Temple and Schur bounds for Fe₅ as a 5-site fragment of the face-centred cubic lattice

All 5 sites are Fe³⁺ (s = 5/2). H = Σ J Sᵢ·Sⱼ over 5 bonds (model values, cm⁻¹):
J = 40 on 1–4, 2–4, 4–5
J = 30 on 3–4
J = 10 on 1–3
Bound E(S), the lowest energy of total spin S, and find the ground state's spin.

Bounds are rounded outwards (lower ones down, upper ones up), and the squared elements w and the terms of Schur's sum are rounded up. Errors and differences come from the printed numbers.

With S(…) summing spins, H is H₀ = 10 S₁·S₃ + 40 S(1,2,3,5)·S₄ plus V = −10 S₃·S₄. If S(1,3), S(1,3,5) and S(1,2,3,5) have spins a, b and c, H₀ has Kambe's levels ε = 5 a(a+1) − 20 c(c+1) + 20 S(S+1) − 262.5. Also −10 S₃·S₄ ≥ −10×(5/2)×(5/2) = −62.5.

By Weyl, a sector's nth level is at least its nth ε − 62.5; ρ is this bound for n = 2. Its first Kambe state has ⟨H⟩ = η ≥ E, where each bond of V adds J × projection factors × the dot product of the groups it joins. V's squared elements w to other states follow from 6j symbols, and only nonzero ones are listed. Temple gives E ≥ η − Σw/(ρ − η) if η < ρ. The Schur complement gives E ≥ L if L < ρ and Σ w/(ε − 62.5 − L) ≤ η − L.

S = 15/2, 56 multiplets: (a, b, c) = (5, 15/2, 10) at ε = −1037.5, (4, 13/2, 9) at −687.5, (5, 13/2, 9) at −637.5, (5, 15/2, 9) at −637.5, …
  η = −1037.5 − 10×(1/4)×(−55/2) = −968.75, and ρ = −750.
  To (4, 13/2, 9) at −687.5: w = 10²×1575/608 < 259.05
  To (5, 13/2, 9) at −637.5: w = 10²×525/608 < 86.349
  To (5, 15/2, 9) at −637.5: w = 10²×525/1216 < 43.175
  Temple: E ≥ −968.75 − 388.574/218.75 ≥ −970.53.
  Schur: L = −970.41 works, as 259.05/220.41 + 86.349/270.41 + 43.175/270.41 ≤ 1.1754 + 0.3194 + 0.1597 = 1.6545 ≤ 1.66.

S = 13/2, 79 multiplets: (a, b, c) = (4, 13/2, 9) at ε = −987.5, (5, 13/2, 9) at −937.5, (5, 15/2, 9) at −937.5, (3, 11/2, 8) at −667.5, …
  η = −987.5 − 10×(2/9)×(−25) = −16775/18, between −931.945 and −931.944, and ρ = −1000.
  To (5, 13/2, 9) at −937.5: w = 10²×625/972 < 64.31
  To (5, 15/2, 9) at −937.5: w = 10²×625/1944 < 32.16
  To (3, 11/2, 8) at −667.5: w = 10²×6175/1377 < 448.5
  To (4, 11/2, 8) at −627.5: w = 10²×475/612 < 77.62
  To (4, 13/2, 8) at −627.5: w = 10²×475/1377 < 34.5
  To (5, 11/2, 8) at −577.5: w = 10²×475/77112 < 0.616
  To (5, 13/2, 8) at −577.5: w = 10²×475/66096 < 0.7187
  To (5, 15/2, 8) at −577.5: w = 10²×325/231336 < 0.1405
  Temple fails, as η ≥ ρ.
  Schur: L = −1001.43 works, as 64.31/1.43 + 32.16/1.43 + 448.5/271.43 + 77.62/311.43 + 34.5/311.43 + 0.616/361.43 + 0.7187/361.43 + 0.1405/361.43 ≤ 44.973 + 22.49 + 1.653 + 0.25 + 0.111 + 0.002 + 0.002 + 0.001 = 69.482 ≤ 69.485.

S = 11/2, 100 multiplets: (a, b, c) = (3, 11/2, 8) at ε = −927.5, (4, 11/2, 8) at −887.5, (4, 13/2, 8) at −887.5, (5, 11/2, 8) at −837.5, …
  η = −927.5 − 10×(3/16)×(−45/2) = −885.3125, and ρ = −950.
  To (4, 11/2, 8) at −887.5: w = 10²×5625/3328 < 169.1
  To (4, 13/2, 8) at −887.5: w = 10²×625/832 < 75.13
  To (2, 9/2, 7) at −637.5: w = 10²×5049/896 < 563.6
  To (3, 9/2, 7) at −607.5: w = 10²×85/128 < 66.41
  To (3, 11/2, 7) at −607.5: w = 10²×255/1024 < 24.91
  To (4, 9/2, 7) at −567.5: w = 10²×425/18144 < 2.343
  To (4, 11/2, 7) at −567.5: w = 10²×2125/89856 < 2.365
  To (4, 13/2, 7) at −567.5: w = 10²×275/67392 < 0.4081
  Temple fails, as η ≥ ρ.
  Schur: L = −953.71 works, as 169.1/3.71 + 75.13/3.71 + 563.6/253.71 + 66.41/283.71 + 24.91/283.71 + 2.343/323.71 + 2.365/323.71 + 0.4081/323.71 ≤ 45.58 + 20.251 + 2.222 + 0.235 + 0.088 + 0.008 + 0.008 + 0.002 = 68.394 ≤ 68.3975.

Diagonalization certifies −969.92855 ≤ E(15/2) ≤ −969.92854. Errors from that upper end, relative to η − E ≈ −968.75 + 969.92854 = 1.17854, with Schur and Ritz keeping the lowest Kambe states exactly:
  Weyl: ≥ −1100 (11037%)
  Temple: ≥ −970.53 (51%)
  1 state: ≥ −970.41 (41%), ≤ −968.75 (100%)
  2 states: ≥ −970.08 (13%), ≤ −969.55 (32%)
  4 states: ≥ −969.92940 (0.073%), ≤ −969.9218 (0.57%)
  5 states: ≥ −969.92898 (0.037%), ≤ −969.9252 (0.28%)
  10 states: ≥ −969.92855 (<0.01%), ≤ −969.92852 (<0.01%)
With the true second level, about −652.07, in place of ρ, Temple's formula would give −968.75 − 388.574/316.68 ≈ −969.977, an error of 4.1%.

For other spins Weyl gives E(9/2) ≥ −920 from (2, 9/2, 7), E(7/2) ≥ −840 from (1, 7/2, 6), E(17/2) ≥ −760 from (5, 15/2, 10), and no less for the rest. That leaves S = 13/2 and 15/2 open. With every sector diagonalized, E(15/2) ≤ −969.92854 and any other spin has E ≥ −935.629, so 15/2 is lowest, by at least 34.29954 cm⁻¹.